The transverse-field Ising model on a closed ladder of 6 rungs with crossed diagonals, at Γ = 3

With Pauli matrices on 12 sites, H = C − Γ Σ Xᵢ and C = Σ J ZᵢZⱼ over 30 bonds:
J = 2 on 1–8, 2–9, 3–10, 4–11, 5–12, 6–7, 7–8, 7–12, 8–9, 9–10, 10–11, 11–12
J = 1 on 1–12, 2–7, 3–8, 4–9, 5–10, 6–11
J = −1 on 1–2, 1–6, 1–7, 2–3, 2–8, 3–4, 3–9, 4–5, 4–10, 5–6, 5–11, 6–12
Bound the lowest energy E₀.

Bounds are rounded outwards (lower ones down, upper ones up), and the values g(b) are rounded down before they are summed. Errors come from the printed bounds.

C is least, −30, in 2 configurations, such as {1,3,5,7,9,11} down, which frustrates 1–2, 1–6, 2–3, 3–4, 4–5, 5–6. So −30 − 12×3 = −66 ≤ E₀ ≤ −36, the energy with every X = 1. Give each site half of its bonds' energy, of size at most ½Σ|J|. Xᵢ anticommutes with that, so E₀ ≥ −6×√(3² + 3²) − 6×√(3² + 4²) ≥ −55.456. That ignores frustration. Sharing out only 0.85C, and bounding the rest by C's minimum, E₀ ≥ −0.15×30 − 6×√(3² + 2.55²) − 6×√(3² + 3.4²) ≥ −55.330.

No off-diagonal element is positive, so E₀ ≥ min Hψ/ψ over configurations, for any ψ > 0 (Barta). Take ψ = r^(C/2) with r = 0.8552. If flipping site i raises C by 2bᵢ, then Hψ/ψ = Σ g(bᵢ) with g(b) = −b/2 − 3×0.8552ᵇ, which is at least −4.859 at b = 8, −4.174 at 6, −3.605 at 4, −3.195 at 2, −3 at 0, −3.102 at −2, −3.609 at −4, −4.669 at −6, −6.486 at −8. The worst configuration at each value of C:
C | configurations | down spins of the worst | Hψ/ψ
−30 | 2 | {1,3,5,7,9,11} | 6g(8) + 6g(2) ≥ −48.324
−26 | 12 | {1,3,7,9,11} | 3g(8) + 2g(6) + 3g(4) + 3g(2) + g(−2) ≥ −46.427
−22 | 18 | {1,7,9,11} | g(8) + 4g(6) + 3g(4) + 2g(2) + 2g(−2) ≥ −44.964
−18 | 40 | {1,3,4,7,9,11} | 2g(8) + g(6) + 4g(4) + 3g(2) + 2g(−4) ≥ −45.115
−14 | 246 | {1,3,5,7,9} | 3g(8) + 2g(4) + 3g(2) + 2g(0) + g(−2) + g(−8) ≥ −46.96
−10 | 444 | {1,5,7,9} | g(8) + 2g(6) + 2g(4) + g(2) + 4g(0) + g(−2) + g(−8) ≥ −45.2
−6 | 458 | {5,7,9} | 3g(6) + 3g(2) + 3g(0) + 2g(−2) + g(−8) ≥ −43.797
−2 | 720 | {1,2,4,7,9,11} | g(6) + 4g(4) + g(2) + 2g(0) + 2g(−4) + 2g(−6) ≥ −44.345
2 | 840 | {1,3,5,7} | g(8) + 2g(4) + g(2) + 4g(0) + g(−2) + g(−4) + 2g(−8) ≥ −46.947
6 | 624 | {3,5,7} | g(6) + 2g(2) + 5g(0) + g(−2) + g(−4) + 2g(−8) ≥ −45.247
10 | 468 | {1,2,3,5} | g(4) + 2g(2) + 3g(0) + g(−2) + 3g(−4) + g(−6) + g(−8) ≥ −44.079
14 | 144 | {1,2,4} | 2g(2) + 2g(0) + 3g(−2) + 3g(−4) + g(−6) + g(−8) ≥ −43.678
18 | 80 | {1,3,5} | 6g(0) + 3g(−4) + 3g(−8) ≥ −48.285
So Barta's bound is E₀ ≥ −48.324.

The eigenvector certifies −43.51203 ≤ E₀ ≤ −43.51202. It has mean X ≈ 0.69, and weight ≈ 0.14 on the 2 minima of C. Optimized Barta and Rayleigh bounds, with sizes counted after symmetry, and errors from that upper end relative to the 7.51202 that it gains below −36:
  log ψ ∝ C (1 parameter): −48.309 (64%) and −42.569 (13%)
  a weight per bond (5 parameters): −46.052 (34%) and −42.900 (8.1%)
  + ZᵢZⱼ at distance 2 (9 parameters): −45.178 (22%) and −43.369 (1.9%)
  + all ZᵢZⱼ (12 parameters): −44.531 (14%) and −43.412 (1.3%)
  + any function of each bᵢ (21 parameters, 0.1 s): −43.950 (5.8%) and −43.473 (0.52%)
Minimizing ⟨H⟩ subject only to ⟨O†O⟩ ≥ 0 needs no enumeration. It gives −44.518 (13%; 38 moments) with O spanned by 1 and single Paulis, −44.518 (13%; 137 moments) with bond ZZ too and −43.605 (1.2%; 1275 moments, 2 s) with all bond strings.

The two simple lower bounds at other fields, each retuned, with wC shared out among the sites and the rest bounded by C's minimum:
Γ | w | anticommutation ≥ | r | Barta ≥ | E₀ ≤
0.25 | 0.05 | −32.18 | 0.61 | −30.59 | −30.11
1 | 0.3 | −38.45 | 0.735 | −33.76 | −31.77
10 | 1 | −127.27 | 0.9501 | −124.01 | −121.72